Periodic minorants for the fluxonium potential 0.125φ² − 2 cos φ + cos 2φ

A Josephson junction shunted by an inductor, at zero flux, has H = 4n² + V in units of its charging energy, with V = 0.125φ² − 2 cos φ + cos 2φ. Here n = −i d/dφ, and φ runs over the whole line. Bound the two lowest levels, E₀ and E₁.

Bounds, including those on π² and E₁ − E₀, are rounded outwards (lower ones down, upper ones up). Gaps come from the printed numbers.

Replacing the cosines by −3 leaves an oscillator of frequency √2, so E₀ ≥ −2.30 and E₁ ≥ −0.88. To do better, take a whole number M, put z = cos(φ/M), and keep the first J of the positive terms in φ² = M²[2(1 − z) + (1/3)(1 − z)² + (4/45)(1 − z)³ + …], for |φ| ≤ πM. Neumann cuts at ±πM only lower the levels, so in each parity the lesser of the inner level and the least V outside is a lower bound. With M = 3, V > 8.025 outside, as π² > 9.8, and J = 1 gives V ≥ 32z⁶ − 48z⁴ − 8z³ + 18z² + 3.75z + 1.25 inside. The inner problem's lowest even and odd states ψ have the sign of a factor G, so μₜ = ∫zᵗGψ dφ are moments of a positive measure (Handy and Bessis). Write (H − E)Gh(z) = GR, with primes for d/dz. Then ∫GRψ dφ = 0 is their recursion.
For E₀, with G = 1 and μ₀ = 1:
  R = ((4/9)z² − 4/9)h″ + (4/9)zh′ + (32z⁶ − 48z⁴ − 8z³ + 18z² + 3.75z + 1.25 − E)h
  32μₜ₊₆ − 48μₜ₊₄ − 8μₜ₊₃ + 18μₜ₊₂ + 3.75μₜ₊₁ + [(1/36)(16t² + 45) − E]μₜ − (4/9)t(t − 1)μₜ₋₂ = 0
  μ₆ = (−5 + 4E − 15μ₁ − 72μ₂ + 32μ₃ + 192μ₄)/128
  μ₇ = (−61μ₁ + 36Eμ₁ − 135μ₂ − 648μ₃ + 288μ₄ + 1728μ₅)/1152
  μ₈ = (−71 + 108E − 405μ₁ − 2162μ₂ + 72Eμ₂ + 594μ₃ + 3888μ₄ + 576μ₅)/2304
At E = −0.14,
  h = −z⁸ + 1.7z⁶ − 0.4z⁴ + 0.2z³ + 0.2z² − 0.06z + 0.14
  h′ = −8z⁷ + 10.2z⁵ − 1.6z³ + 0.6z² + 0.4z − 0.06
  h″ = −56z⁶ + 51z⁴ − 4.8z² + 1.2z + 0.4
  R = −32z¹⁴ + 102.4z¹² + 8z¹¹ − 112.4z¹⁰ − 10.95z⁹ + (23729/900)z⁸ − 1.945z⁷ + (364787/9000)z⁶ + 3.38z⁵ − (125807/4500)z⁴ − 0.372z³ + (45557/9000)z² − 0.1184z + 757/45000
R is positive for −1 < z < 1, with minimum 0.0017 at z ≈ 0.966. As h > 0 too, the local energy E + R/h exceeds E, and E₀ > −0.14 (Barta).
For E₁, with G = sin(φ/6) and μ₀ = 1:
  R = ((4/9)z² − 4/9)h″ + ((8/9)z + 4/9)h′ + (32z⁶ − 48z⁴ − 8z³ + 18z² + 3.75z + 49/36 − E)h
  32μₜ₊₆ − 48μₜ₊₄ − 8μₜ₊₃ + 18μₜ₊₂ + 3.75μₜ₊₁ + [(1/36)(16t² + 16t + 49) − E]μₜ + (4/9)tμₜ₋₁ − (4/9)t(t − 1)μₜ₋₂ = 0
  μ₆ = (−49 + 36E − 135μ₁ − 648μ₂ + 288μ₃ + 1728μ₄)/1152
  μ₇ = (−16 − 81μ₁ + 36Eμ₁ − 135μ₂ − 648μ₃ + 288μ₄ + 1728μ₅)/1152
  μ₈ = (−83 + 108E − 469μ₁ − 2234μ₂ + 72Eμ₂ + 594μ₃ + 3888μ₄ + 576μ₅)/2304
At E = 1.6,
  h = z⁴ + z³ − 0.5z² − 0.3z + 0.7
  h′ = 4z³ + 3z² − z − 0.3
  h″ = 12z² + 6z − 1
  R = 32z¹⁰ + 32z⁹ − 64z⁸ − 65.6z⁷ + 56.4z⁶ + 40.15z⁵ − 27.8z⁴ − (2161/360)z³ + (1127/180)z² − (613/900)z + 259/1800
R is positive for −1 < z < 1, with minimum 0.12 at z ≈ 0.0617. Also h > 0, so E₁ > 1.6.

The table has the best bounds found for other M and J too, each with an exactly checked h. Diagonalization guides the choice of M, E and the highest moment, and the times leave out the lower orders run first. The gap is from E₀'s lower bound to its best upper bound, which is given below, relative to E₁ − E₀ ≈ 2.66.

M | J | highest moment in either parity | E₀ ≥ | E₁ ≥ | gap | seconds
3 | 1 | 24 | −0.0638 | 2.37 | 0.0032 | 0.5
3 | 2 | 32 | −0.0565 | 2.556 | 4.2×10⁻⁴ | 1
4 | 1 | 32 | −0.0601 | 2.509 | 0.0018 | 1
4 | 3 | 40 | −0.055444 | 2.6030 | 2.0×10⁻⁵ | 2
5 | 4 | 48 | −0.0553925 | 2.60664 | 9.0×10⁻⁷ | 5
6 | 8 | 56 | −0.055390156 | 2.60689757 | 2.1×10⁻⁸ | 9

For M = 4 and J = 3 the potential is (5760z⁸ − 11520z⁶ + 6480z⁴ − 8z³ − 666z² − 264z + 173)/45. Moments up to z⁸, z¹², z¹⁶, z²⁰, z²⁴, z³² and z⁴⁰ give E₀ ≥ −1.4, −0.56, −0.25, −0.0633, −0.0582, −0.055457 and −0.055444.

From above, a Gaussian of variance v, and φ times it, have the energies
  1/v + 0.125v − 2 exp(−0.5v) + exp(−2v)
  3/v + 0.375v − 2(1 − v) exp(−0.5v) + (1 − 4v) exp(−2v)

oscillator states of each parity | v | E₀ ≤ | E₁ ≤
1 | 1.4 | −0.043 | 2.79
4 | 1.4 | −0.0531 | 2.6142
12 | 0.8 | −0.05538955 | 2.60708
45 | 1 | −0.055390100 | 2.60689793

So the best bounds put the transition energy E₁ − E₀ in [2.662287670, 2.662288086].